Zero-energy scattering off a soft barrier

(a) In three dimensions H = −∇² + V (ħ²/2m = 1), with V = 100r for r < 1 and V = 0 beyond. The regular zero-energy solution with ℓ = 0 has the radial part 1 − a/r outside. Enclose a.
(b) As in (a), with V = 100r⁴ in place of 100r.

Bounds are rounded outwards (lower ones down, upper ones up). Gaps and percentages come from the rounded numbers as printed.

(a) Write that part as f. Then f + Kf = 1, where K takes each rⁿ in Vf to (n + 3 − rⁿ⁺²)/((n + 2)(n + 3)). K is positive for the product (f, g) = ∫Vfg r²dr, and a = (1, (1 + K)⁻¹1). The Born terms are mₖ = (1, Kᵏ1).

m₀ = (1, 1) = 25. As K ≥ 0, a ≤ 25.

K1 = 100/3 − 25r³/3, so m₁ = (1, K1) = 2500/3 − 2500/21 = 5000/7. Schwinger's a ≥ 2(1, g) − (g, (1 + K)g) with constant g gives a ≥ m₀²/(m₀ + m₁) = 25²/(5175/7) = 175/207 > 0.8454.

m₂ = (K1, K1) = 250000/9 − 500000/63 + 6250/9 = 143750/7. The same step on m₀ − a = (1, K(1 + K)⁻¹1) gives a ≤ m₀ − m₁²/(m₁ + m₂) = 25 − (5000/7)²/21250 = 825/833 < 0.9904.

K²1 = 8750/9 − 2500r³/9 + 1250r⁶/63, so m₃ = (K1, K²1) = 21875000/27 − 15625000/63 + 625000/21 − 3125000/2457 = 53750000/91. With g spanned by 1 and K1, the matrix of 1 + K is M = [[5175/7, 21250], [21250, 55618750/91]], and b = (m₀, m₁) gives a ≥ b·M⁻¹b = 175/207 + (−6250/1449)²/(7268750/18837) = 7275/8141 > 0.8936.

So 0.8936 ≤ a ≤ 0.9904, a gap of 11% of a itself. Numerically (uncertified) a ≈ 0.89724. On the same scale the lower bounds 0.8454 and 0.8936 miss it by 5.8% and 0.41%, and the upper bounds 25.0000 and 0.9904 by 2686% and 10%. The partial sums of the Born series Σ(−1)ᵏmₖ are 25.0, −689, 19846 and −570813, and it diverges, since its terms have begun to grow.

(b) m₀ = (1, 1) = 100/7. As K ≥ 0, a ≤ 100/7 < 14.2858.

K1 = 50/3 − 50r⁶/21, so m₁ = (1, K1) = 5000/21 − 5000/273 = 20000/91. Schwinger's a ≥ 2(1, g) − (g, (1 + K)g) with constant g gives a ≥ m₀²/(m₀ + m₁) = (100/7)²/(21300/91) = 1300/1491 > 0.8718.

m₂ = (K1, K1) = 250000/63 − 500000/819 + 250000/8379 = 41000000/12103. The same step on m₀ − a = (1, K(1 + K)⁻¹1) gives a ≤ m₀ − m₁²/(m₁ + m₂) = 100/7 − (20000/91)²/(43660000/12103) < 0.8956.

So 0.8718 ≤ a ≤ 0.8956, a gap of 2.7% of a itself. Numerically (uncertified) a ≈ 0.88702. On the same scale the lower bound misses it by 1.7%, and the upper bounds 14.2858 and 0.8956 by 1511% and 0.97%. The partial sums of the Born series Σ(−1)ᵏmₖ are 14.3, −205 and 3182, and it diverges, since its terms have begun to grow.